NH⁷⁺ at a bond length of 0.8: a moment bootstrap for the energy, and which identities to add

An electron moves around two fixed nuclei on the z axis: A, of charge 7, at z = −0.4, and B, of charge 1, at z = 0.4. Its distances are a from A and b from B. E is the ground-state energy. In atomic units, without the constant Coulomb energy between A and B,
  H = −∇²/2 + V, with V = −7/a − 1/b.
A large variational calculation gives E ≈ −25.7525 (computed), and the continuum starts at 0. The task is to prove a lower bound without a basis set.

The configurations are |a − b| ≤ 0.8 ≤ a + b. Let c = (a² + b² − 0.64)/(2ab), the cosine of the angle between the directions to A and B. The lowest state is unique and has no nodes, so it is a function of a and b. With Δ = ∇²,
  |∇a|² = 1, |∇b|² = 1, ∇a·∇b = c, Δa = 2/a, Δb = 2/b.

Let ψ be the lowest state, ⟨X⟩ the mean of X with weight |ψ|², and g = ∇ ln ψ. For any function f, ⟨f(H − E)⟩ = 0, which after integrating by parts reads
  ⟨f|g|²/2 + f(V − E) − Δf/4⟩ = 0.
For any vector field Y, integrating by parts gives
  ⟨Y·g + div Y/2⟩ = 0,
where div(h∇v) = ∇h·∇v + hΔv. Here Y and ∇f must stay bounded near the charges, have no jumps, and grow at most like a power, so that no boundary term is left. The bootstrap keeps a few of these identities, forgets that they come from a wave function, and allows any probability distribution of the configuration and of g that satisfies them. The bound is the lowest energy of any allowed distribution. An identity that this distribution already satisfies can't improve it alone. One that it violates may not either, if other distributions tie with it. To prove a bound, add the identities with multipliers, so that f and Y become sums. Completing the square in g gives
  ⟨f(V − E) − Δf/4 + div Y/2 − |Y|²/(2f)⟩ ≤ 0, provided that f ≥ 0.
So if the function in these brackets is nowhere negative with E₀ in place of E, then (E − E₀)⟨f⟩ ≥ 0, and E ≥ E₀. “Proved” means that this was verified rigorously for all configurations by Bernstein subdivision. Proved bounds are rounded down, and the gaps and their percentages come from the bounds and E as printed. Limits are for ε → 0⁺, and a vanishing probability can still add to a mean that is large there. The distributions are rounded, so they meet even the kept identities only to within about 3% of their terms.

Each round scans a list of 28 simple identities for single additions, taking each f with its matching Y. It also looks for groups, by adding all the identities up to some degree and, if they gain, dropping the least useful in turn. It sets aside additions that gain too little, are numerically doubtful, or would bring more than 6 new identities or 17 in all. Of the rest it keeps the one with the largest estimate of ln(old gap/new gap)/(n + 1), even if another has a better bound. Here n is the number of identities added, and the gap is to the computed E. Any other additions shown are picked afterwards, and only if their bounds are worse and don't nearly tie. The tests on the distributions also come afterwards, and play no part in the choice.

Start with (1), (2) and (3):
  (1) f = 1: ⟨|g|²⟩/2 − 7⟨1/a⟩ − ⟨1/b⟩ − E = 0.
  (2) Y = ∇a: ⟨∇a·g⟩ + ⟨1/a⟩ = 0.
  (3) Y = ∇b: ⟨∇b·g⟩ + ⟨1/b⟩ = 0.
With f = 1 and Y = 7∇a + ∇b, E ≥ −32 is proved, which leaves a gap of 6.2 to the computed E.
The allowed distribution with the lowest energy is about this one (computed), which no wave function has:
  probability 1 at a = 0.2, b = 1 (on the axis, on the side of A), with g = −7∇a − ∇b
  probability 7ε at a = 0.8 + ε, b = ε (at B), with g = −7∇a − ∇b
  probability 3ε at a = ε, b = 0.8 + ε (at A), with g = −7∇a − ∇b

Round 1. Some of the candidate identities, tested on this distribution with E = −32:
  (4) f = a²b: ⟨a²b|g|²⟩/2 − ⟨a²/b⟩/2 − 3⟨b⟩/2 − ⟨a²⟩ − 7⟨ab⟩ − ⟨ac⟩ − E⟨a²b⟩ = 0.
    Here the left side is 1.28 − 2.26 − 1.50 − 0.04 − 1.40 − 0.20 + 1.28 ≈ −2.84.
  (5) Y = a²b∇a: ⟨a²b∇a·g⟩ + 2⟨ab⟩ + ⟨a²c⟩/2 = 0.
    Here the left side is −0.320 + 0.400 + 0.020 ≈ 0.100.
  (6) Y = a²b∇b: ⟨a²b∇b·g⟩ + 3⟨a²⟩/2 + ⟨abc⟩ = 0.
    Here the left side is −0.320 + 0.060 + 0.200 ≈ −0.060.
  (7) f = a³: ⟨a³|g|²⟩/2 − 3⟨a⟩ − ⟨a³/b⟩ − 7⟨a²⟩ − E⟨a³⟩ = 0.
    Here the left side is 0.26 − 0.60 − 3.59 − 0.28 + 0.26 ≈ −3.95.
  (8) Y = a³∇a: ⟨a³∇a·g⟩ + 5⟨a²⟩/2 = 0.
    Here the left side is −0.064 + 0.100 ≈ 0.036.
  (9) Y = a³∇b: ⟨a³∇b·g⟩ + ⟨a³/b⟩ + 3⟨a²c⟩/2 = 0.
    Here the left side is −0.06 + 3.59 + 0.06 ≈ 3.59.
  (10) f = b: ⟨b|g|²⟩/2 − ⟨1/b⟩/2 − 1 − 7⟨b/a⟩ − E⟨b⟩ = 0.
    Here the left side is 32.0 − 4.0 − 1.0 − 51.8 + 32.0 ≈ 7.2.
  (11) Y = b∇a: ⟨b∇a·g⟩ + ⟨b/a⟩ + ⟨c⟩/2 = 0.
    Here the left side is −8.00 + 7.40 + 0.50 ≈ −0.10.
  (12) Y = b∇b: ⟨b∇b·g⟩ + 3/2 = 0.
    Here the left side is −8.00 + 1.50 ≈ −6.50.
  (13) f = a: ⟨a|g|²⟩/2 − ⟨1/a⟩/2 − 7 − ⟨a/b⟩ − E⟨a⟩ = 0.
    Here the left side is 6.40 − 4.00 − 7.00 − 5.80 + 6.40 ≈ −4.00.
  (14) Y = a∇a: ⟨a∇a·g⟩ + 3/2 = 0.
    Here the left side is −1.60 + 1.50 ≈ −0.10.
  (15) Y = a∇b: ⟨a∇b·g⟩ + ⟨a/b⟩ + ⟨c⟩/2 = 0.
    Here the left side is −1.60 + 5.80 + 0.50 ≈ 4.70.
Adding identities to those kept so far would give (computed):
  (4), (5) and (6): no gain (meaning under about 1% of what is left to gain)
  (7), (8) and (9): E ≥ −25.9
  (10), (11) and (12): E ≥ −26.2
  (13), (14) and (15): E ≥ −26.6
Keep (7), (8) and (9). Leaving one of them out would give, for example (computed):
  (7) and (8) alone: no gain
With f = 1 + 0.08a³ and Y = (7.008 − 1.6a³)∇a + (0.052 + 2a³)∇b, E ≥ −25.935 is proved, which leaves a gap of 0.18.
The allowed distribution with the lowest energy is about this one (computed), which no wave function has:
  probability 0.5995 at a = 0.107, b = 0.907 (on the axis, on the side of A), with g = −7.01∇a − 0.054∇b
  probability 0.4 at a = 0.285, b = 0.515 (between A and B, on the side of A), with g = −6.96∇a − 0.098∇b
  probability 0.0005 at a = 2.4, b = 2.4 (in the midplane), with g = 7.18∇a − 13.2∇b

Round 2. Some of the candidate identities, tested on this distribution with E = −25.935:
  (15) as above.
    Here the left side is 0.321 + 0.293 + 0.100 ≈ 0.714.
  (10) as above.
    Here the left side is 18.4 − 0.7 − 1.0 − 40.6 + 19.5 ≈ −4.4.
  (11) as above.
    Here the left side is −5.26 + 5.81 + 0.10 ≈ 0.65.
  (12) as above.
    Here the left side is −2.44 + 1.50 ≈ −0.94.
Adding identities to those kept so far would give (computed):
  (11): E ≥ −25.890
  (10) and (15): E ≥ −25.798
  (12): E ≥ −25.877
Keep (10) and (15). Leaving one of them out would give, for example (computed):
  (15) alone: E ≥ −25.871
  (10) alone: E ≥ −25.891
With f = 1 + 0.065b + 0.084a³ and Y = (7.366 − a³)∇a + (−0.0106 + 0.64a + 1.3a³)∇b, E ≥ −25.799 is proved, which leaves a gap of 0.047.
The allowed distribution with the lowest energy is about this one (computed), which no wave function has:
  probability 0.464 at a = 0.33, b = 0.99 (on the side of A), with g = −6.87∇a − 0.23∇b
  probability 0.34 at a = 0.195, b = 0.605 (between A and B, on the side of A), with g = −7.08∇a − 0.12∇b
  probability 0.19 at a = 0.048, b = 0.848 (on the axis, on the side of A), with g = −6.98∇a − 0.019∇b
  probability 0.006 at a = 0.925, b = 0.125 (on the axis, on the side of B), with g = −6.12∇a − 1.5∇b

Round 3. Some of the candidate identities, tested on this distribution with E = −25.799:
  (4) as above.
    Here the left side is 1.45 − 0.06 − 1.24 − 0.07 − 1.40 − 0.05 + 1.52 ≈ 0.15.
  (5) as above.
    Here the left side is −0.414 + 0.400 + 0.014 ≈ 0.000.
  (6) as above.
    Here the left side is −0.201 + 0.104 + 0.072 ≈ −0.025.
  (14) as above.
    Here the left side is −1.64 + 1.50 ≈ −0.14.
  (13) as above.
    Here the left side is 5.77 − 3.56 − 7.00 − 0.32 + 6.04 ≈ 0.93.
Adding identities to those kept so far would give (computed):
  (4), (5) and (6): E ≥ −25.778
  (14): E ≥ −25.795
  (13) and (14): E ≥ −25.795
Keep (4), (5) and (6). Leaving one of them out would give, for example (computed):
  (4) and (5) alone: E ≥ −25.787
  (4) and (6) alone: E ≥ −25.794
With f = 1 + 0.027b − 0.0806a³ + 0.108a²b and Y = (7.1553 − 2a³ + a²b)∇a + (0.0005 + 0.46a + 1.32a³ − 0.35a²b)∇b, E ≥ −25.78 is proved, which leaves a gap of 0.028.

Round 4. Some of the candidate identities:
  (16) Y = b²∇b: ⟨b²∇b·g⟩ + 2⟨b⟩ = 0.
Adding identities to those kept so far would give (computed):
  (12): E ≥ −25.7711
  (16): E ≥ −25.7722
  (14): E ≥ −25.7781
Keep (12). With f = 1 + 0.0166b − 0.085a³ + 0.13a²b and Y = (7.0993 − 2a³ + 1.2a²b)∇a + (0.02 + 0.38a − 0.019b + 1.34a³ − 0.3a²b)∇b, E ≥ −25.7717 is proved, which leaves a gap of 0.019.

Round 5. Some of the candidate identities:
  (17) f = a²: ⟨a²|g|²⟩/2 − 3/2 − ⟨a²/b⟩ − 7⟨a⟩ − E⟨a²⟩ = 0.
  (18) Y = a²∇a: ⟨a²∇a·g⟩ + 2⟨a⟩ = 0.
  (19) Y = a²∇b: ⟨a²∇b·g⟩ + ⟨a²/b⟩ + ⟨ac⟩ = 0.
Adding identities to those kept so far would give (computed):
  (16): E ≥ −25.7697
  (17), (18) and (19): E ≥ −25.7602
  (11): E ≥ −25.7707
Keep (17), (18) and (19). Leaving one of them out would give, for example (computed):
  (17) and (18) alone: E ≥ −25.7679
  (17) and (19) alone: E ≥ −25.7708
With f = 1 − 0.0065b − 0.5a² − 0.234a³ + 0.645a²b and Y = (6.96395 − 4.6a² − 2.06a³ + 5.35a²b)∇a + (0.0334 + 0.12a − 0.026b + 1.1a² − 0.12a³ − 0.23a²b)∇b, E ≥ −25.7605 is proved, which leaves a gap of 0.0080.

Round 6. Adding identities to those kept so far would give (computed):
  (13) and (14): E ≥ −25.7601
  (14): no gain
  (16): E ≥ −25.7582
Keep (16). With f = 1 − 0.015b − 0.49a² − 0.2352a³ + 0.638a²b and Y = (6.91625 − 4.5a² − 2.04a³ + 5.31a²b)∇a + (0.05636 + 0.064a − 0.07b + 1.1a² + 0.026b² − 0.08a³ − 0.3a²b)∇b, E ≥ −25.7584 is proved, which leaves a gap of 0.0059.
One more round was tried, but did not end in a better proved bound.

With 16 identities, the gap is 0.094% of the first one, and 0.023% of the binding energy.